Bosons with three-body repulsion on the Shastry–Sutherland lattice at filling 2

Each site of the infinite Shastry–Sutherland lattice (a square lattice with orthogonal diagonals in every second square) holds any number of bosons, n = b†b. A site has 4 square bonds and 1 diagonal bond.
H = −Σ_square K_ij − 3 Σ_diagonal K_ij + Σ u_i, with K_ij = b_i†b_j + h.c. and u = 10n(n − 1) + 20n(n − 1)(n − 2).
Bound e, the lowest energy per site at mean density ⟨n⟩ = 2.

Bounds and percentage ranges are rounded outwards (lower ends down, upper ends up). Gaps and other percentages come from the printed numbers.

Anderson's bound writes H as a sum of overlapping cluster Hamiltonians h, each at least its lowest level. A chemical potential handles the density: replacing u by v = u − 31n shifts e by −62. Each h conserves N = Σ n, so small N can be diagonalized (levels at or near the minimum are rounded down, to certified floors). For the tail of large N, h is bounded by a sum of one-site floors, since ±K_ij ≤ n_i + n_j.
A square bond has h = −K₁₂ + (1/7)(v₁ + v₂). On |2, 2⟩, |3, 1⟩, |4, 0⟩ (symmetrized) it is [−12, −2√3, 0; −2√3, 8, −2; 0, −2, 68]. For N = 0…4 the lowest levels are 0, −5.429, −9.886, −12.549, −12.5844. For whole n the floor is (20/7)n³ − (50/7)n² − (8/7)n ≥ 20n − 354/7 on each end, so h ≥ 20N − 708/7, which is at least −1.1429 from N = 5 on.
A diagonal bond has 3 times the h of a square bond.
So e ≥ 62 + 2 × (−12.5844) + 1/2 × (−37.7532) ≥ 17.954.

For the star of bonds around a site, let h be 0.86u − 77.1n at the centre, plus the mean of 0.05u − 5.2n − 2K over its 4 square neighbours, plus 0.09u − 7.6n − 1.5K for its diagonal neighbour. For N = 0…15 the lowest levels are 0, −77.146, −137.12, −144.9, −150.844, −152.236, −153.6, −154.928, −156.21, −157.39, −158.49, −159.511, −160.4444, −159.973, −159.363, −158.618, and none is below −157.733 from there to N = 19. For whole n the floor is 17.2n³ − 43n² − 54.8n ≥ 5n − 154 on the centre, 0.25n³ − 0.625n² − 1.425n ≥ 5n − 19.7 on each of 4 tips and 1.8n³ − 4.5n² − 6.4n ≥ 5n − 26.4 on one tip, so h ≥ 5N − 259.2, which is at least −159.2 from N = 20 on. The stars add up to H with u replaced by u − 89.9n, so e ≥ 179.8 − 160.4444 ≥ 19.355.

Trial states bound e from above. The best Gutzwiller product of one-site states that was found has n = 2. On-site energy 20 and hopping 0 give e ≤ 20.000. Products of clusters of 2 sites, holding all the diagonal bonds, give 19.617. Those of 4 sites, holding 1/4 of the square bonds and all the diagonal bonds, give 19.567. A pair gas starts from n = 2 everywhere, with energy 20. Exciting a bond to (|3, 1⟩ + |1, 3⟩)/√2 costs Δ = 140, with matrix element τ = 2√3 and 6√3 on square and diagonal bonds. Let ψ be the square root of a distribution that excites disjoint bonds with weight y² each, y = 0.024 and 0.073. As ψ ≥ 0 and no off-diagonal element of H is positive, other hops can be dropped, and a bond that is excited with probability w adds at most w(Δ − 2τ/y). The monomer–dimer recursion gives w ≥ 0.0005676 and 0.005276. With 2 and 1/2 bonds per site that adds at most −0.550, so e ≤ 19.450.

In the table, a cluster's bonds first have equal weights within a class, each with its share of its ends. Then each u, n and bond gets its own weight. The chemical potential is optimized for every entry. Sectors up to the listed N (lower for a row's smaller clusters) are certified one by one, on symmetric states, which hold the lowest level by Perron–Frobenius. A star's rim is the bonds among its tips. Gaps from the reweighted bounds to 19.450 are relative to T = 1.08, the size of the retained hopping energy in the pair gas.
clusters | sites | N ≤ | states in the largest sector | e ≥ (equal) | e ≥ (reweighted) | gap | seconds
bonds | 2, 2 | 24 | 13 | 17.954 | 17.954 | 139% | 0.2
triangles | 3 | 9 | 30 | 18.807 | 18.826 | 58% | 0.08
4-rings + diagonal bonds | 4, 2 | 12 | 72 | 18.513 | 18.543 | 84% | 0.1
two triangles on one bond | 4 | 12 | 140 | 19.026 | 19.150 | 28% | 0.2
stars | 6 | 21 | 4801 | 19.148 | 19.355 | 8.8% | 5
stars with their rims | 6 | 21 | 20020 | 19.125 | 19.360 | 8.3% | 38

Once averaged over the lattice's symmetries, a state has the same ⟨n⟩, ⟨u⟩ and ⟨K⟩ throughout each class, and reweighting exploits that. The optimum of the equally weighted stars with their rims has these uncertified averages:
part | averages | its best share of the class's u or K
α: 1 site of degree 5 | ⟨n⟩ = 2.00, ⟨u⟩ = 20.95 | 0.84
β: 2 sites of degree 2 | ⟨n⟩ = 2.00, ⟨u⟩ = 20.48 | 0.02
γ: 2 sites of degree 2 | ⟨n⟩ = 2.00, ⟨u⟩ = 21.14 | 0.06
δ: 1 site of degree 3 | ⟨n⟩ = 2.00, ⟨u⟩ = 20.96 | 0.08
2 square bonds α–β | ⟨K⟩ = 0.36 | 0.49
2 square bonds α–γ | ⟨K⟩ = 0.32 | 0.51
1 diagonal bond α–δ | ⟨K⟩ = 0.57 | 0.95
2 square bonds β–δ | ⟨K⟩ = 0.45 | <0.01
1 diagonal bond γ–γ | ⟨K⟩ = 0.84 | 0.05
After reweighting, ⟨u⟩ = 20.74 on sites, ⟨K⟩ = 0.27 to 0.29 on square bonds and ⟨K⟩ = 0.56 on diagonal bonds. Leaving the weights of n, of u or of the bonds unoptimized gives 19.211, 19.159 or 19.186. With all weights free, also making equivalent sites agree on every P(n) up to n = 5 adds nothing visible. At the reweighted optimum (19.360) the 6-site cluster has N = 12. Thus 19.360 ≤ e ≤ 19.450, and the Gutzwiller bound is too high by 50% to 60% of T.

With the hopping scaled by s, using reweighted stars (the Gutzwiller bound stays at 20):
s | e ≥
1/4 | 19.964
1/2 | 19.850
3/4 | 19.651
5/4 | 18.951
3/2 | 18.425
2 | 16.952
As e is concave in s, the true hopping energy at s = 1 is at least (18.951 − 19.45)/0.25 = −1.996 and at most (19.45 − 19.651)/0.25 = −0.804.